Temple's bound for H₇⁶⁺ as a piece of the simple cubic lattice

Nuclei 1–7, each of charge 1, are fixed at (0,0,0), (0,1,0), (1,0,0), (1,1,0), (1,1,1), (1,2,1) and (2,1,1), in units of 4. An electron in ℝ³, at distances r₁, …, r₇ from them, has H = −½Δ − 1/r₁ − … − 1/r₇ in atomic units. We enclose its ground energy E from a trial function's mean ⟨H⟩ and variance σ².

Bounds are rounded outwards (lower ones down, upper ones up), and gaps come from the printed numbers. Each basis's ⟨H⟩ and Eckart's numerator are rounded up, and ρ and Eckart's denominator down.

The point group Cs makes the sites within {2,3} and {6,7} equivalent. The distances, which the sums use unrounded, are
site | to 1 | to 2 | to 3 | to 4 | to 5 | to 6 | to 7 | others' charge/distance, summed | ⟨H⟩ in its 1s orbital
1 | 0 | 4 | 4 | 5.66 | 6.93 | 9.80 | 9.80 | 1.03 | −1.52
2 | 4 | 0 | 5.66 | 4 | 5.66 | 6.93 | 8.94 | 1.11 | −1.61
4 | 5.66 | 4 | 4 | 0 | 4 | 5.66 | 5.66 | 1.28 | −1.78
5 | 6.93 | 5.66 | 5.66 | 4 | 0 | 4 | 4 | 1.25 | −1.75
6 | 9.80 | 6.93 | 8.94 | 5.66 | 4 | 0 | 5.66 | 0.962 | −1.46

The ground state has no node, so the group leaves it unchanged, and all trial functions below are invariant too. If ρ is at most the next level of that symmetry, then ⟨(H−E)(H−ρ)⟩ ≥ 0, so E ≥ ⟨H⟩ − σ²/(ρ − ⟨H⟩) once ⟨H⟩ < ρ. Birman–Schwinger with N Sturmian shells on each of the 7 sites and a bounded tail certifies these floors under the first three such levels:
N | lowest | second | third | time
2 | −4.51 | −4.51 | −4.50 | 50 ms
4 | −2.45 | −2.44 | −2.43 | 80 ms
6 | −1.97 | −1.90 | −1.87 | 0.2 s
8 | −1.89 | −1.79 | −1.72 | 1.1 s
10 | −1.864 | −1.753 | −1.671 | 4.4 s
So take ρ = −1.76.

Now give each site Gaussians with exponents 0.015×2.5ʲ, j = 0–31 for s, 1–10 for p, 1–6 for d and 2–4 for f, and keep their combinations of that symmetry; the interval integrals take 48 s. Temple uses the Ritz vector, and Lehmann's bound is Temple's maximized over the basis, which grows in j or in angular momentum, whichever gives the smaller σ². The split is the percentage of σ² within 0.15 of a site, from 0.15 to 1.5, and beyond 1.5 (uncertified).
basis | size | ⟨H⟩ | σ² ≤ | split | Temple | Lehmann | its gap/(−E)
s, j≤3 | 20 | −1.759 | 0.219 | 34/51/15 | none | none | –
sp, j≤3 | 56 | −1.795 | 0.181 | 39/52/9 | −6.97 | −6.50 | 255%
sp, j≤6 | 107 | −1.845 | 0.170 | 87/12/1 | −3.85 | −3.41 | 85%
sp, j≤10 | 175 | −1.847 | 0.0373 | 96/1/3 | −2.28 | −2.23 | 21%
sp, j≤15 | 200 | −1.8476 | 0.00497 | 76/5/19 | −1.905 | −1.902 | 2.9%
sp, j≤20 | 225 | −1.8476 | 0.00160 | 26/15/59 | −1.866 | −1.864 | 0.89%
spd, j≤20 | 339 | −1.84841 | 0.000482 | 81/4/15 | −1.8539 | −1.8537 | 0.29%
spd, j≤25 | 364 | −1.84841 | 0.000135 | 30/15/55 | −1.8500 | −1.8499 | 0.081%
spdf, j≤25 | 442 | −1.848446 | 5.55×10⁻⁵ | 71/9/20 | −1.84908 | −1.84904 | 0.032%
spdf, j≤31 | 472 | −1.848446 | 1.94×10⁻⁵ | 17/24/59 | −1.84867 | −1.84864 | 0.010%
In the last row Temple's bound is 1.94×10⁻⁵/0.0884 ≈ 0.00022 under ⟨H⟩, and beats the Sturmian floor −1.864.

Raising the top exponent from 143 to 13970 divides σ² by 7.5 and lifts Temple's bound by 0.38, while the unrounded ⟨H⟩ moves by 1×10⁻⁵. A missing cusp costs variance in proportion to (charge × ψ)² at the site. The best ψ has |ψ| = 0.034 at {1}, |ψ| = 0.094 at {2,3}, |ψ| = 0.40 at {4}, |ψ| = 0.26 at {5} and |ψ| = 0.028 at {6,7}, which, counting every site, predicts shares of <1%, 7%, 65%, 27% and 1%; within 0.15 of the sites, the row sp, j≤10 has <1%, 7%, 65%, 27% and 1%.

Leaving out some of the 472 functions moves the two unrounded bounds as follows:
left out | ⟨H⟩ rises by | Lehmann falls by
j>10 | 9.6×10⁻⁶ | 0.36
exponents up to 0.0375 | 1.9×10⁻⁷ | 6.1×10⁻⁶
p | 0.0027 | 0.060
d | 0.00044 | 0.0066
f | 2.9×10⁻⁵ | 0.00078
those on {1} | 0.00033 | 0.0019
those on {2,3} | 0.0042 | 0.015
those on {4} | 0.035 | 0.18
those on {5} | 0.012 | 0.018
those on {6,7} | 0.00054 | 0.0033

The second level's floor from N = 6, −1.90, is under E itself and can't serve as ρ. With ρ = −1.79 from N = 8, Temple's last gap would be 0.00033 in place of 0.00022. Lehmann's method with two levels under ρ = −1.68 gives E ≥ −1.84855. Its floor for the second level of this symmetry, with the second Ritz value, puts that level in [−1.72933, −1.72891], which is [0.11911, 0.11964] above E. By Eckart's inequality, at most (⟨H⟩ − E)/(ρ − E) ≤ 0.00011/0.0885 ≤ 0.0013 of the last Ritz vector's squared norm lies outside the true state. Altogether −1.84855 ≤ E ≤ −1.848446.